The 2⁺ sectors of a biexciton of mass ratio 2.5

Two holes (1, 2) of charge +1 and mass 2.5 and two electrons (3, 4) of charge −1 and mass 1 move in continuous three-dimensional space, with H = Σ pᵢ²/2mᵢ + Σᵢ<ⱼ qᵢqⱼ/rᵢⱼ, ħ = 1 and zero total momentum. The orbital function has L = 2 and even parity. A sector is named by its signs under exchange of the holes and of the electrons, +1 for a spin singlet and −1 for a triplet. Where does each sector's continuum start, and can levels be proved to lie below it?

Bounds are rounded outwards (lower ones down, upper ones up). Binding energies and percentages come from the printed trial energies and the exact thresholds, and are rounded down.

A trial energy proves binding if it's below the lowest breakup that the sector's symmetry allows. An exciton has the reduced mass 5/7, levels at (−5/14)/n², and ⟨r⟩ = 2.10 in 1s. Two 1s excitons need a relative angular momentum ℓ = 2. Exchanging both the holes and the electrons swaps them, so the product of the signs must be (−1)^ℓ = +1. Excitons in different states can be combined with any signs. A verified local energy (Barta) puts the trion with two holes above −0.3819 and that with two electrons above −0.3756, which is higher than any threshold below.

The trial functions are sums of 1, 4, 12, 35, 100 and 300 correlated Gaussians times a traceless symmetric product of two vectors, projected on each sector, optimized under a growing cap on their widths and evaluated in ball arithmetic. A last basis of 450 is optimized for four levels. Mean distances are uncertified.

Sector (+1, +1): the signs' product is +1, and the threshold is 1s + 1s, at (−5/14)(1 + 1) = −5/7 ≈ −0.71429.
Upper bounds: −0.63394, −0.70240, −0.71019, −0.71310, −0.71297, −0.71418 (55 s).
Four Ritz values: −0.71423, −0.71415, −0.71403, −0.71382.
The best, −0.71423, isn't below the threshold, which neither proves nor excludes binding.

Sector (+1, −1): the signs' product is −1, and the threshold is 1s + 2s, at (−5/14)(1 + 1/4) = −25/56 ≈ −0.44643.
Upper bounds: −0.39111, −0.44395, −0.44577, −0.44625, −0.44630, −0.44641 (35 s).
Four Ritz values: −0.44641, −0.44641, −0.44640, −0.44637.
The best, −0.44641, isn't below the threshold, which neither proves nor excludes binding.

Sector (−1, +1): the signs' product is −1, and the threshold is 1s + 2s, at (−5/14)(1 + 1/4) = −25/56 ≈ −0.44643.
Upper bounds: −0.38561, −0.43763, −0.45007, −0.45285, −0.45327, −0.45331 (58 s).
Four Ritz values: −0.45330, −0.44639, −0.44639, −0.44633.
At least one level is bound, by at least 0.00688. The lowest trial energy is 1.54% below the threshold. Its lowest trial state has ⟨r⟩ = 9.06 (hole–hole), 6.40 (hole–electron) and 6.80 (electron–electron).

Sector (−1, −1): the signs' product is +1, and the threshold is 1s + 1s, at (−5/14)(1 + 1) = −5/7 ≈ −0.71429.
Upper bounds: −0.63392, −0.70239, −0.71047, −0.71323, −0.71348, −0.71418 (32 s).
Four Ritz values: −0.71423, −0.71416, −0.71404, −0.71385.
The best, −0.71423, isn't below the threshold, which neither proves nor excludes binding.

The trial energy for (−1, +1) lies above two 1s excitons, at −5/7, and would prove nothing without the symmetry argument.